Building a superpotential for the Hulthén potential in two dimensions, one function at a time

In the continuum in two dimensions, H = −½∇² + V(r) in atomic units, with V(r) = −0.01/(e^(0.01r) − 1). Bound the lowest level E with m = 0 and with |m| = 1 by factorizing H. Errors are relative to the binding energy.

Bounds are rounded outwards (lower ones down, upper ones up). Errors come from the printed numbers, unless stated otherwise; those marked "under" are worst cases, rounded up.

For m = 0 and any φ(r), let A = d/dr − 1/(2r) + φ. On reduced radial functions H = ½A†A + L, where L = V + ½(φ′ + φ/r − φ²), so E ≥ inf L (Barta), as A†A ≥ 0. If the solution of Au = 0 has a finite norm and energy, it gives the upper bound ⟨L⟩. Maximizing inf L is a convex problem. Of 27 candidate terms, each step adds the one that does best and can be rounded and proved in interval arithmetic, with near ties going to the shorter formula. A few of the others, picked by rank, are compared with it, using unrounded and uncertified optima. The tables give each step's bounds, L at a few radii, and the time to round and prove the lower bound. Errors are measured from the middle of the node count's interval.

1. Alone, a constant leaves an error of 0.25%. Using 1/(2 + r) instead would make it 90 times as large, and using e^(−0.5r) instead would make it 100 times as large. With φ = 2, L = 1/r − 2 − 0.01/(e^(0.01r) − 1) ≥ −2, tightest at r = ∞. Here u = √r exp(−2r).
2. Adding 1/(2 + r) removes 89% of the error. That gain would be 99% as large with e^(−0.5r), under 1% with 1/r and under 1% with r e^(−4r²). With φ = 1.9977 + 0.005/(2 + r), L = 0.99885/r − 1.995402645 − 0.01/(e^(0.01r) − 1) + 0.0025/(r(2 + r)) − 0.0099885/(2 + r) − 0.0025125/(2 + r)² ≥ −1.99554, tightest at r ≈ 0.19. Here u = √r (2 + r)^(−0.005) exp(−1.9977r).
3. Adding r e^(−0.5r) removes 96% of the error. That gain would be 96% as large with r/(4 + r²), 74% with r/√(0.25 + r²) and under 1% with 1/√r. With φ = 1.9975 + 0.005/(2 + r) + 0.00124r e^(−0.5r), L = 0.99875/r − 1.995003125 − 0.01/(e^(0.01r) − 1) + 0.0025/(r(2 + r)) − 0.0099875/(2 + r) + 0.00124e^(−0.5r) − 0.0027869r e^(−0.5r) − 0.0025125/(2 + r)² − 0.0000062r e^(−0.5r)/(2 + r) − 0.0000007688r²e^(−r) ≥ −1.995025, tightest at r ≈ 0.50.

A validated node count gives −1.99500417 < E < −1.99500416.
step | lower | error | upper | error | L(0.03) | L(0.17) | L(0.42) | L(0.84) | L(2) | time
1 | −2 | 0.25% | −1.995004166 | under 4×10⁻⁷% | −1.9950 | −1.9950 | −1.9950 | −1.9950 | −1.9950 | 10 ms
2 | −1.99554 | 0.027% | −1.995004100 | 3.3×10⁻⁶% | −1.99322 | −1.99553 | −1.99524 | −1.99456 | −1.99334 | 50 ms
3 | −1.995025 | 0.0010% | −1.995004165 | under 3×10⁻⁷% | −1.995010 | −1.995013 | −1.995024 | −1.995003 | −1.994582 | 0.1 s

Refitting without one term multiplies the final unrounded error by 830 (a constant), 250 (1/(2 + r)) and 25 (r e^(−0.5r)).

For |m| = 1, L = V + ½(φ′ + 3φ/r − φ²).

1. Alone, a constant leaves an error of 2.3%. Using 1/(10 + r) instead would make it 5.5 times as large, and using e^(−0.1r) instead would make it 6.7 times as large. With φ = 2/3, L = 1/r − 2/9 − 0.01/(e^(0.01r) − 1) ≥ −0.2223, tightest at r = ∞. Here u = r^(3/2) exp(−2r/3).
2. Adding 1/(10 + r) removes 94% of the error. That gain would be 99% as large with e^(−0.1r). With φ = 0.6595 + 0.09/(10 + r), L = 0.98925/r − 0.217470125 − 0.01/(e^(0.01r) − 1) + 0.135/(r(10 + r)) − 0.059355/(10 + r) − 0.04905/(10 + r)² ≥ −0.21755, tightest at r ≈ 2.3. Here u = r^(3/2) (10 + r)^(−0.09) exp(−0.6595r).
3. Adding r/(100 + r²) removes 96% of the error. That gain would be 99% as large with r e^(−0.01r²). With φ = 0.6591 + 0.0774/(10 + r) + 0.0573r/(100 + r²), L = 0.98865/r − 0.217206405 − 0.01/(e^(0.01r) − 1) + 0.1161/(r(10 + r)) − 0.05101434/(10 + r) + 0.1146/(100 + r²) − 0.03776643r/(100 + r²) − 0.04169538/(10 + r)² − 0.00443502r/((10 + r)(100 + r²)) − 0.058941645r²/(100 + r²)² ≥ −0.217259, tightest at r ≈ 1.5 and 4.6.

A validated node count gives −0.217247223 < E < −0.217247222.
step | lower | error | upper | error | L(0.5) | L(1.5) | L(2.8) | L(4.5) | L(8) | time
1 | −0.2223 | 2.3% | −0.2172472215 | under 7×10⁻⁷% | −0.2172 | −0.2172 | −0.2172 | −0.2173 | −0.2173 | 10 ms
2 | −0.21755 | 0.14% | −0.21724694 | 0.00013% | −0.21436 | −0.21736 | −0.21750 | −0.21715 | −0.21639 | 40 ms
3 | −0.217259 | 0.0054% | −0.2172472201 | under 2×10⁻⁶% | −0.217082 | −0.217258 | −0.217251 | −0.217258 | −0.217144 | 90 ms

These factorizations alone put the excitation energy between 1.777745 and 1.777778.